Spin conditions in density-matrix bounds: CuO₂, (11e, 8o)

The model geometry, chosen for the doublet, is linear, with these bond lengths in Å: each Cu–O 1.71. H is the Coulomb Hamiltonian of 11 electrons in the 8 natural orbitals of a CASSCF/cc-pVDZ solution, averaged equally over ²B₂g and ⁴B₁g, with 17 inner orbitals (6 ag, 5 b₁u, 3 b₂u, 3 b₃u) kept full. This finite model is defined by its integrals in double precision, and its lower bounds say nothing about the continuum.

Orbitals (D2h labels; main atomic weights):
1 (b₁g): Cu 3dδ
2 (ag): σ(Cu–O); O 2p 67%, Cu 3d 30%
3 (b₂g): π(Cu–O); Cu 3d 84%, O 2p 16%
4 (b₃g): π(Cu–O); Cu 3d 76%, O 2p 24%
5 (ag): σ*(Cu–O); Cu 3d 65%, O 2p 25%
6 (b₂g): π*(Cu–O); O 2p 83%, Cu 3d 16%
7 (b₃g): π*(Cu–O); O 2p 75%, Cu 3d 23%
8 (ag): σ on Cu; Cu 4s 59%, O 2p 6%, non-valence 32%

The determinant Φ with occupations |22222100⟩ and unpaired spins up lies at −1788.2822 hartree. E is H's lowest doublet eigenvalue, in millihartree (mEh) from there, and −E will be called the correlation energy. How much does each way of imposing the spin tighten the lower bound, and can the bounds order the doublet and the quartet of this H?

Energy bounds are rounded outwards (lower ones down, upper ones up). The gaps and percentages that follow come from the printed numbers.

⟨H⟩ is linear in the one- and two-electron density matrices (the moments), so its minimum under conditions that every state obeys is a lower bound, here certified in interval arithmetic. The minimizing moments are called the optimum. With annihilators a, occupations n = a†a and their total N, ⟨B†B⟩ ≥ 0 for any linear combination B of monomials aa (D), a†a† (Q) or a†a (G). For aaa (T1) or a†aa (T2), the three-electron terms cancel in ⟨B†B + BB†⟩ ≥ 0. T2′ is ⟨B†B + CC†⟩ ≥ 0, where C is of type a†aa and B adds single annihilators to it.

Full CI (252 ²B₂g functions) gives a state Ψ with the leading weights |22222100⟩ 0.778, |22202120⟩ 0.074, |22212110⟩ 0.053, |22112210⟩ 0.052, |22122200⟩ 0.017, |22102220⟩ 0.0044 and occupations 1.998, 1.990, 1.918, 1.726, 1.984, 1.079, 0.283, 0.021. Another doublet lies only about 5.8 mEh higher, so an optimum may resemble a mixture of states more than Ψ. Ψ proves E ≤ −189.70 and is numerically exact, so a lower bound's gap to that is its own slack. The lowest quartet (⁴B₁g, led by |22221110⟩ 0.894, |21212120⟩ 0.031) is at most −183.82 and the lowest sextet (⁶Ag, led by |12221111⟩ 0.806, |12211121⟩ 0.094) is at most 459.4.

With only ⟨X(N − 11)⟩ = 0, for X = 1 or a†a, every spin is admitted. ⟨X(S_z − 1/2)⟩ = 0 admits every S ≥ 1/2. ⟨S²⟩ = 3/4 can also be put on spin-averaged moments. One can also fix ⟨S²⟩ together with any S_z of the doublet. In the top component, S_z = 1/2, which is Ψ's and has 6 ↑ and 5 ↓ electrons, ⟨S₋S₊⟩ = 3/4 − 1/2×3/2 = 0, so ⟨XS₊⟩ = 0 as well.

Lower bounds on E, with gaps over the correlation energy (– was not run):
imposed | moments | DQG | DQG+T1 | DQG+T1+T2′ | seconds | ⟨S²⟩ at DQG
no spin | 319 | −215.0 (13%) | −209.8 (11%) | −196.53 (3.6%) | 0.4/0.8/4.7 | 1.55
S², averaged | 319 | −209.52 (10%) | −207.59 (9.4%) | −195.12 (2.9%) | 0.3/0.7/4.4 | 0.75
S_z = 1/2 alone | 804 | −206.11 (8.7%) | −203.91 (7.5%) | – | 1.7/3.2 | 1.52
S², S_z = 1/2, S₊ | 804 | −203.08 (7.1%) | −201.15 (6.0%) | −191.78 (1.1%) | 1.5/3.3/21 | 0.75

The top component closes 32% of the averaged DQG gap. In a true doublet, the projection theorem gives that component's n↑, n↓ = n/2 ± 2/3 ⟨s·S⟩ for an orbital with occupation n and spin s. At the DQG optima (uncertified):
orbital | n↑, n↓ in Ψ | top component | averaged n | averaged ⟨s·S⟩ | implied n↑, n↓
1 | 0.999, 0.999 | 0.999, 0.999 | 1.996 | −0.003 | 0.996, 1.000
2 | 0.995, 0.995 | 0.990, 0.989 | 1.980 | 0.000 | 0.990, 0.990
3 | 0.998, 0.920 | 0.964, 0.897 | 1.814 | 0.025 | 0.924, 0.890
4 | 0.850, 0.875 | 0.874, 0.876 | 1.772 | 0.034 | 0.909, 0.863
5 | 0.992, 0.992 | 0.962, 0.964 | 1.944 | −0.049 | 0.939, 1.005
6 | 0.996, 0.084 | 0.858, 0.127 | 0.824 | 0.461 | 0.719, 0.105
7 | 0.159, 0.124 | 0.340, 0.135 | 0.644 | 0.291 | 0.516, 0.128
8 | 0.011, 0.010 | 0.013, 0.014 | 0.027 | −0.010 | 0.007, 0.020
No doublet has n₅↓ = 1.005.

With S_z = 1/2 alone, the DQG optimum breaks ⟨XS₊⟩ = 0 for X = a†₆↓a₆↑.
term of XS₊ | Ψ | that optimum
a†₁↑a†₆↓a₆↑a₁↓ | 0.000 | 0.000
a†₂↑a†₆↓a₆↑a₂↓ | 0.000 | 0.004
a†₃↑a†₆↓a₆↑a₃↓ | 0.000 | −0.017
a†₄↑a†₆↓a₆↑a₄↓ | −0.010 | 0.006
a†₅↑a†₆↓a₆↑a₅↓ | 0.000 | 0.072
n₆↓ − n₆↑n₆↓ | 0.003 | 0.113
a†₆↓a†₇↑a₇↓a₆↑ | 0.007 | 0.093
a†₆↓a†₈↑a₈↓a₆↑ | 0.000 | −0.002
sum | 0.000 | 0.269

Even in the top component, the DQG optimum violates T1, for example on orbitals 2 [σ(Cu–O)], 5 [σ*(Cu–O)] and 8 [σ on Cu]. For B = a₈↓a₅↓a₂↓ (braces are anticommutators), {B†, B} = n₂↓n₅↓n₈↓ + (1−n₂↓)(1−n₅↓)(1−n₈↓) = 1 − n₂↓ − n₅↓ − n₈↓ + n₂↓n₅↓ + n₂↓n₈↓ + n₅↓n₈↓ has the rounded mean 0.000 in Ψ, but −0.005 in that optimum. Alone, this inequality gives E ≥ −202.83, closing 1.9% of the gap.

There too, the DQG optimum violates T2, for example on orbitals 3, 4 [π(Cu–O)] and 6, 7 [π*(Cu–O)]. Take B₁ = a†₄↑a₇↓a₃↓ and B₂ = a†₄↑a₆↓a₄↓.
rounded mean of | Ψ | DQG
{B₁†, B₁} = n₃↓(1−n₄↑)n₇↓ + (1−n₃↓)n₄↑(1−n₇↓) = n₄↑ − n₃↓n₄↑ + n₃↓n₇↓ − n₄↑n₇↓ | 0.0955 | 0.1203
{B₂†, B₂} = (1−n₄↑)n₄↓n₆↓ + n₄↑(1−n₄↓)(1−n₆↓) | 0.0510 | 0.0446
{B₁†, B₂} = [(1−n₄↑) + n₄↑]a†₃↓a†₇↓a₆↓a₄↓ = a†₃↓a†₇↓a₆↓a₄↓ | 0.0685 | 0.0789
In the last column the cross term's size exceeds the Cauchy–Schwarz limit √(0.1203×0.0446) = 0.0732. For B = B₁ − 2B₂, ⟨B†B + BB†⟩ = 0.1203 + 4×0.0446 − 4×0.0789 = −0.0169, against 0.0255 in Ψ. Alone, this 2×2 block gives E ≥ −202.95, closing 1.0% of the gap.

With averaged moments, the DQG optimum violates T1, for example on orbitals 3 [π(Cu–O)] and 6 [π*(Cu–O)]. For B = a₆↓a₆↑a₃↑, {B†, B} = n₃↑n₆↑n₆↓ + (1−n₃↑)(1−n₆↑)(1−n₆↓) = 1 − n₃↑ − n₆↑ − n₆↓ + n₃↑n₆↑ + n₃↑n₆↓ + n₆↑n₆↓ has the mean 0.041 in the averaged Ψ, but −0.039 in that optimum.

The quartet is bounded with averaged moments and ⟨S²⟩ = 15/4. With the top component's bounds and the two trial energies, that encloses its height above the doublet.
conditions | quartet ≥ | at least | at most
DQG | −194.26 | −194.26 − (−189.70) = −4.56 | −183.82 − (−203.08) = 19.26
DQG+T1 | −192.81 | −192.81 − (−189.70) = −3.11 | −183.82 − (−201.15) = 17.33
DQG+T1+T2′ | −186.67 | −186.67 − (−189.70) = 3.03 | −183.82 − (−191.78) = 7.96
DQG+T1+T2′ proves that the doublet is the lower of the two in these orbitals, and the last rung pins the splitting to a width of 4.93, or 84% of the trial energies' difference.